The order of the levels of a one-electron model of Zr

In the continuum in three dimensions, H = −½∇² + V(r) in atomic units, with V(r) = −(1 + 39/(1 + 3.3(e^(1.4r) − 1)))/r. The parameters are round model values. A level's label starts with its number of radial nodes plus ℓ + 1. In what order do the bound levels come, as 40 spin-½ particles fill them, and how short a proof does each step have?

Bounds are rounded outwards (lower ones down, upper ones up), and each staircase's heights away from the curve that it bounds, sometimes with an extra margin. Gaps between levels come from the printed numbers.

At a fixed energy ε, w = √r times the radial function obeys w″ = Qw in the variable ln r, with Q = (ℓ + ½)² + 2r²(V − ε). By Sturm's theorem its zeros count the sector's levels below ε, and raising Q can only remove zeros. So a staircase above Q can prove that one level is below ε, and a staircase below Q that the next is above. The table lists consecutive levels from a validated integration, leaving out the deepest, with the running number of states. It then gives the gap to the next level, between the middles of their intervals and relative to the lower one's binding energy, a separating ε, and the fewest steps found for the two staircases, with at most 60 each and round radii.

level | E between | states | gap | ε | steps
3s | −13.58 and −13.57 | 12 | 20% | – | none found
3p | −10.86 and −10.85 | 18 | 47% | −8 | 22 + 8
3d | −5.735 and −5.734 | 28 | 75% | −4 | 14 + 13
4s | −1.431 and −1.430 | 30 | 47% | −1 | 46 + 47
4p | −0.7606 and −0.7605 | 36 | 79% | −0.3 | 17 + 18
5s | −0.1587 and −0.1586 | 38 | 38% | – | none found
5p | −0.09810 and −0.09809 | 44 | 35% | −0.08 | 25 + 25
6s | −0.06360 and −0.06359 | 46 | 4.1% | – | none found
4d | −0.06102 and −0.06101 | 56 | 24% | – | none found
6p | −0.04639 and −0.04638 | 62 | – | – | –
In this model the 40 particles leave four places free in 5p.

Two of these pairs of staircases are written out below. On a step of height ±k², let a be k times its length in ln r. Then y = w′/w becomes k(y + k tanh a)/(k + y tanh a) for +k², and k(y − k tan a)/(k + y tan a) for −k². A finite first step starts w at y = k, and the last step adds a zero if it's entered with y < −k. A wall is an infinitely high step, which starts w at zero or ends the count. Each row gives the radius where a step ends, its height (proved in interval arithmetic), a, the new y and the zeros so far. The proof itself uses unrounded a and y.

For 3p < −8, Q = 2.25 − 2r + 16r² − 780r/(33e^(1.4r) − 23), and a staircase above Q must give at least two zeros:
r | height | a | y | zeros
0.0165 | 2.26 | – | 1.503 | 0
0.027 | 1.03 | 0.4998 | 1.171 | 0
0.035 | 0.34 | 0.1513 | 0.9669 | 0
0.043 | −0.14 | 0.07702 | 0.7821 | 0
0.051 | −0.59 | 0.1311 | 0.6002 | 0
0.06 | −1 | 0.1625 | 0.3972 | 0
0.069 | −1.44 | 0.1677 | 0.1837 | 0
0.079 | −1.84 | 0.1836 | −0.06646 | 0
0.09 | −2.25 | 0.1955 | −0.3668 | 0
0.105 | −2.66 | 0.2514 | −0.8339 | 0
0.125 | −3.16 | 0.3099 | −1.651 | 0
0.225 | −3.72 | 1.134 | 6.944 | 1
0.36 | −5.27 | 1.079 | 0.4001 | 1
0.42 | −4.76 | 0.3363 | −0.3408 | 1
0.47 | −4.15 | 0.2291 | −0.8490 | 1
0.53 | −3.24 | 0.2163 | −1.388 | 1
0.6 | −1.94 | 0.1728 | −1.975 | 1
0.68 | −0.19 | 0.05456 | −2.656 | 1
0.8 | 2.91 | 0.2772 | −3.790 | 1
0.98 | 8.53 | 0.5927 | −7.222 | 1
1.55 | 33.05 | 2.636 | 6.294 | 2
∞ | wall | – | – | 2

For 3d > −8, Q = 6.25 − 2r + 16r² − 780r/(33e^(1.4r) − 23), and a staircase below Q must give no zeros:
r | height | a | y | zeros
0.084 | 1.55 | – | 1.245 | 0
0.12 | 0.4 | 0.2256 | 0.9642 | 0
0.155 | −0.4 | 0.1619 | 0.6893 | 0
0.2 | −1.06 | 0.2624 | 0.3499 | 0
0.45 | −1.52 | 0.9998 | −1.089 | 0
0.58 | −0.42 | 0.1645 | −1.658 | 0
0.79 | 1.65 | 0.3969 | −2.288 | 0
∞ | 6.62 | – | k ≈ 2.573 | 0

For 3d < −4, Q = 6.25 − 2r + 8r² − 780r/(33e^(1.4r) − 23), and a staircase above Q must give at least one zero:
r | height | a | y | zeros
0.063 | 6.26 | – | 2.502 | 0
0.1 | 2.39 | 0.7143 | 1.731 | 0
0.13 | 0.92 | 0.2517 | 1.362 | 0
0.16 | 0.02 | 0.02936 | 1.065 | 0
0.19 | −0.69 | 0.1427 | 0.7985 | 0
0.23 | −1.23 | 0.2119 | 0.4848 | 0
0.28 | −1.74 | 0.2595 | 0.1227 | 0
0.43 | −2.13 | 0.6261 | −0.8793 | 0
0.51 | −1.65 | 0.2192 | −1.375 | 0
0.61 | −0.72 | 0.1519 | −2.002 | 0
0.74 | 0.91 | 0.1843 | −2.960 | 0
0.94 | 4.11 | 0.4850 | −5.972 | 0
1.6 | 19.19 | 2.330 | 4.956 | 1
∞ | wall | – | – | 1

For 4s > −4, Q = 0.25 − 2r + 8r² − 780r/(33e^(1.4r) − 23), and a staircase below Q must give at most three zeros:
r | height | a | y | zeros
0.00175 | 0.11 | – | 0.3317 | 0
0.0042 | −0.08 | 0.2476 | 0.2007 | 0
0.0077 | −0.35 | 0.3586 | −0.01869 | 0
0.012 | −0.66 | 0.3605 | −0.3277 | 0
0.018 | −1.08 | 0.4214 | −0.9242 | 0
0.0285 | −1.77 | 0.6114 | −3.619 | 0
0.079 | −4.31 | 2.117 | −0.05189 | 1
0.115 | −5.57 | 0.8862 | −3.024 | 1
0.71 | −8.32 | 5.251 | 0.6555 | 3
0.91 | −5.51 | 0.5826 | −0.7526 | 3
1.2 | −2.42 | 0.4303 | −1.885 | 3
1.9 | 3.29 | 0.8335 | −2.227 | 3
∞ | 22.02 | – | k ≈ 4.693 | 3